Consistent marginals for a spin-½ chain of period two with YYX, XIZ, X and Z terms

Each cell n ∈ ℤ has two spins ½, with Pauli matrices (Xₙ, Yₙ, Zₙ) and (X′ₙ, Y′ₙ, Z′ₙ), and

H = Σₙ [−Y′ₙYₙ₊₁X′ₙ₊₁ + 0.5 XₙZₙ₊₁ − 2 X′ₙ + 2 Zₙ].

Bound the ground-state energy per cell, e, by requiring a cluster's density matrix to look translation invariant.

Gaps and percentages come from the printed, rounded numbers, unless stated otherwise.

On the consecutive sites 1, 1′, 2, 2′ (written 1…2′), sharing each term equally among its copies gives

K = −Y′₁Y₂X′₂ + (1/2) X₁Z₂ − X′₁ − X′₂ + Z₁ + Z₂,

whose translates add up to H. The lowest of the 16 levels of K is −4.33901. The lowest is a root of 16λ⁴ + 64λ³ − 104λ² − 336λ + 57. So e ≥ −4.3391 (bounds are verified and rounded outwards). Averaged over translations, the true state has the same reduced density matrix (marginal) on sites 1, 1′ and on 2, 2′, and minimizing ⟨K⟩ under that condition raises the bound to −4.1806. To see what matters, each row below requires one more operator to have the same mean on all its copies in the cluster. Each was picked for its gain and simplicity, from up to 13 tried at that step. Any last rows that gained almost nothing are left out.

operator | copies' means in the previous optimal density matrix | e ≥ | part of the full gain so far | lost if only this row is dropped (from unrounded values)
X′ₙ | 0.90, 1.00 | −4.27201 | 42% | 24%
Xₙ | 0.43, 0.00 | −4.2194 | 76% | 53%
Zₙ | −0.974, −0.924 | −4.1813 | 99.6% | 24%

The multipliers of these conditions add terms that cancel between translates. Rounded, they give the certificate

K′ = −Y′₁Y₂X′₂ + 0.5 X₁Z₂ − 2 X′₁ + 2 Z₂ + 0.48 X₁ − 0.48 X₂.

The lowest of the 16 levels of K′ is −4.1922. So e ≥ −4.1922. The last row's −4.1813 uses the multipliers before rounding, and the full −4.1806 uses all the conditions, in separate certificates.

On sites 1′…3′, equal shares give −4.25207, and equal marginals on 1′, 2, 2′ and on 2′, 3, 3′ give −4.17612.

operator | copies' means in the previous optimal density matrix | e ≥ | part of the full gain so far | lost if only this row is dropped (from unrounded values)
ZₙX′ₙ | −0.83, −0.96 | −4.19269 | 78% | 0.6%
X′ₙ | 0.980, 0.962, 0.941 | −4.17907 | 96% | 3%
Y′ₙYₙ₊₁ | 0.229, 0.224 | −4.17905 | 96% | 2%
Xₙ | 0.22, 0.00 | −4.17844 | 97% | 1%
XₙX′ₙ | 0.223, 0.218 | −4.17771 | 98% | 1%

Rounded, the multipliers of these conditions give

K″ = −0.5 Y′₁Y₂X′₂ − 0.5 Y′₂Y₃X′₃ + 0.5 X₂Z₃ − 2.75 X′₂ + 0.75 X′₃ + Z₂ + Z₃ − 0.7 Z₂X′₂ + 0.7 Z₃X′₃ + 0.4 Y′₁Y₂ − 0.4 Y′₂Y₃ + 0.2 X₂ − 0.2 X₃ + 0.2 X₂X′₂ − 0.2 X₃X′₃.

The lowest of the 32 levels of K″ is −4.178694. So e ≥ −4.17870. The last row's −4.17771 uses the multipliers before rounding, and the full −4.17612 uses all the conditions, in separate certificates.

Matrix-product states of bond dimension χ give e ≤ −4.1748 (χ = 2) and −4.175857 (χ = 4 to 32). The best product state found has −4.058333, so the correlation energy is about 0.117524. The table's three lower bounds impose no condition, equal means for the terms of H, and equal marginals. The gap from the third to −4.175857 is given relative to the correlation energy.

best cluster tried of each length | states | no condition | terms of H | marginals | gap | time
1…2′ | 16 | −4.3391 | −4.265 | −4.1806 | 4.0% | 0.4 s
1′…3′ | 32 | −4.25207 | −4.1795 | −4.17612 | 0.22% | 0.03 s
1…3′ | 64 | −4.256 | −4.1795 | −4.175865 | 0.0068% | 0.07 s
1…4 | 128 | −4.268 | −4.17902 | −4.175859 | 0.0017% | 0.5 s

Hence −4.175859 ≤ e ≤ −4.175857. The lower bound comes from the marginals on sites 1…4, by a separate certificate that is not printed. On sites 1…4, operators outside H close 99.9% of the gap left at −4.17902.

uncertified mean | optimum on 4 spins | on 7 | trial state
Y′ₙYₙ₊₁X′ₙ₊₁ | 0.235 | 0.223 | 0.223
XₙZₙ₊₁ | −0.227 | −0.216 | −0.216
X′ₙ | 0.972 | 0.974 | 0.974
Zₙ | −0.944 | −0.948 | −0.948
Xₙ | 0.223 | 0.218 | 0.218

The optimum has entropy under 0.01 bits on sites 1…2′ but 0.22 on 1, 1′, a drop that no translation-invariant state can have. On 1…4 the drop is 0.0044 bits.

With coefficient g on O = Zₙ, equal marginals within sites 1…4 and freshly optimized trial states with χ ≤ 16 give:

g | e ≥ | e ≤ | product state | gap | ⟨O⟩ at the optimum | in the trial state
0.5 | −2.82935 | −2.82908 | −2.64952 | 0.15% | −0.791 | −0.793
1 | −3.252222 | −3.252206 | −3.100917 | 0.011% | −0.886 | −0.886
2 | −4.175859 | −4.175857 | −4.058333 | 0.0017% | −0.948 | −0.948
3 | −5.136372 | −5.136371 | −5.040325 | 0.0010% | −0.970 | −0.970
4 | −6.111689 | −6.111688 | −6.030666 | 0.0012% | −0.980 | −0.980